Two qubits with XX coupling, and one mode with transverse coupling

With Pauli matrices X, Y, Z and an untruncated oscillator a, in units of a's quantum,
H = 0.5Z₁ + Z₂ + X₁X₂ + a†a + 0.6(X₁ − X₂)(a + a†).
Bound the ground energy E from below, by sums of squares and by constraints on the ground state's moments.

Bounds are rounded outwards (lower ones down, upper ones up). Gaps and percentages come from the printed numbers, unless stated otherwise.

H is real and commutes with Z₁Z₂(−1)^(a†a). A Ritz state with up to 16 quanta gives E ≤ −2.7375587, which is S ≈ 0.935 below the uncoupled level at −1.803. Dropping the square A†A with A = 0.6(X₁ − X₂) + a leaves −0.72 + 0.5Z₁ + Z₂ + 1.72X₁X₂, so E ≥ −3.0022, a gap of 0.28 S.

Any other squares A†A may be dropped too, if what remains acts on the qubits alone. Letting A combine a, a† and qubit operators of the same symmetry gives −2.8044, closing 75% of that gap. Further terms in A, the best pair first, with the runners-up in brackets:
X₁X₂a and X₁X₂a†: −2.7559, 93% closed (in their place, the pair with Z₁Z₂a would reach about −2.7661 and that with Y₁Y₂a −2.7681).
Z₁a and Z₁a†: −2.7513, 95% closed (in their place, the pair with iY₁X₂a would reach about −2.7513 and that with Y₁Y₂a −2.7526).
iX₁Y₂a and iX₁Y₂a†: −2.7498, 95% closed (in their place, the pair with Z₂a would reach about −2.7499 and that with Y₁Y₂a −2.7512).

Pruned and rounded, such a certificate is H = R + Σ Qᵢⱼvᵢ†vⱼ, with Q positive semidefinite and given by its lower triangle:
v = (X₁, iY₁, X₂, X₁Z₂, a, a†, X₁X₂a, X₁X₂a†),
Q = [1.91; −0.25, 0.071; 0.25, −0.016, 0.041; 0.5, 0, 0.094, 0.244; 0.684, −0.102, 0.084, 0.157, 0.25; 0.038, −0.102, −0.038, −0.157, 0.046, 0.25; −0.684, 0.102, −0.084, −0.157, −0.249, −0.046, 0.25; 0.038, −0.102, −0.038, −0.157, 0.046, 0.249, −0.046, 0.25].
Expanding reproduces H's terms with oscillators, here up to adjoints:
X₁a: 0.684 + 0.038 − 0.084 − 0.038 = 0.6
X₂a: −0.684 + 0.038 + 0.084 − 0.038 = −0.6
a†a: 0.25 + 0.25 + 0.25 + 0.25 = 1
iY₁a: 0.102 − 0.102 = 0
iY₂a: −0.157 + 0.157 = 0
X₁Z₂a: 0.157 − 0.157 = 0
Z₁X₂a: −0.102 + 0.102 = 0
a²: 0.046 − 0.046 = 0
X₁X₂a²: 0.046 − 0.046 = 0
X₁X₂a†a: −2·0.249 + 2·0.249 = 0
What remains is R = −2.766 + 0.002X₁X₂, whose lowest eigenvalue gives E ≥ −2.768. This short version closes 88% of the first gap.

Allowing every A that is linear in the oscillator is the same as minimizing ⟨H⟩ over moments of degree 2 with all ⟨A†A⟩ ≥ 0, and gives −2.7497. An eigenstate also has ⟨[H, O]⟩ = 0, which that optimum violates. Of the most violated cases, these four gain most, with shares from unrounded bounds:
[H, X₁Z₂a] = −0.6Z₂ + 0.6iX₁Y₂ − 2iY₂a − X₁Z₂a + iY₁Z₂a + 1.2i(X₁Y₂a² + X₁Y₂a†a) has the mean −0.21. Imposed alone, it closes 32% of what is left.
[H, Z₁X₂a] = 0.6Z₁ − 0.6iY₁X₂ − 2iY₁a − Z₁X₂a + 2iZ₁Y₂a − 1.2i(Y₁X₂a² + Y₁X₂a†a) has the mean 0.21. Imposed alone, it closes 27% of what is left.
[H, X₁X₂a²] = 1.2(X₁a − X₂a) − 2X₁X₂a² + 2iX₁Y₂a² + iY₁X₂a² has the mean −0.25. Imposed alone, it closes 16% of what is left.
[H, iY₂a] = 0.6Z₂ − 0.6iX₁Y₂ + 2X₂a − iY₂a − 2X₁Z₂a + 1.2(Z₂a² + Z₂a†a) has the mean −0.21. Imposed alone, it closes 8.5% of what is left.
A ground state has ⟨O†[H, O]⟩ ≥ 0 as well, since O cannot lower its energy. One case limits the fourth moment:
O = a²: ⟨1.2(X₁a†²a − X₂a†²a) + 2a†²a²⟩ ≤ 0.

In the table O runs over the products whose commutator fits the degree, and ⟨Oᵢ†[H, Oⱼ]⟩ is a positive matrix.
constraints | moments | lower bound | gap/S | time
degree 2: squares | 27 | −2.7497 | 0.013 | 10 ms
and [H, O] | 27 | −2.7404 | 0.0030 | 20 ms
and O†[H, O] | 27 | −2.73803 | 5.0e-4 | 40 ms
degree 4: squares alone | 65 | −2.7497 | 0.013 | 50 ms
and O†[H, O] for O = a² | 65 | −2.7407 | 0.0034 | 30 ms
and [H, O] | 65 | −2.73849 | 0.0010 | 30 ms
and O†[H, O] | 65 | −2.7375680* | 9.9e-6 | 0.1 s
*Proved, but the solver was too inaccurate to tell whether these constraints give more.
Squares of degree 4 alone gain nothing, as their quartic terms cannot cancel. The solver's residuals are bounded with the ground state's ‖aᵏψ‖ ≤ 1.2ᵏ, which follows from taking those powers for O. Maximizing ⟨H⟩ under the last row's constraints gives E ≤ −2.737539 with no trial state.

With ⟨H⟩ held below the Ritz bound, the sixth row encloses these moments of the equal mixture of ground states:
moment | first row's optimum (uncertified) | proved
⟨Z₁⟩ | −0.323 | [−0.310, −0.301]
⟨Z₂⟩ | −0.450 | [−0.454, −0.448]
⟨X₁X₂⟩ | −0.866 | [−0.860, −0.855]
⟨X₁a⟩ | −1.045 | [−1.031, −1.022]
⟨X₂a⟩ | 0.986 | [0.966, 0.975]
⟨a²⟩ | 1.218 | [1.193, 1.203]
⟨a†a⟩ | 1.164 | [1.11, 1.13]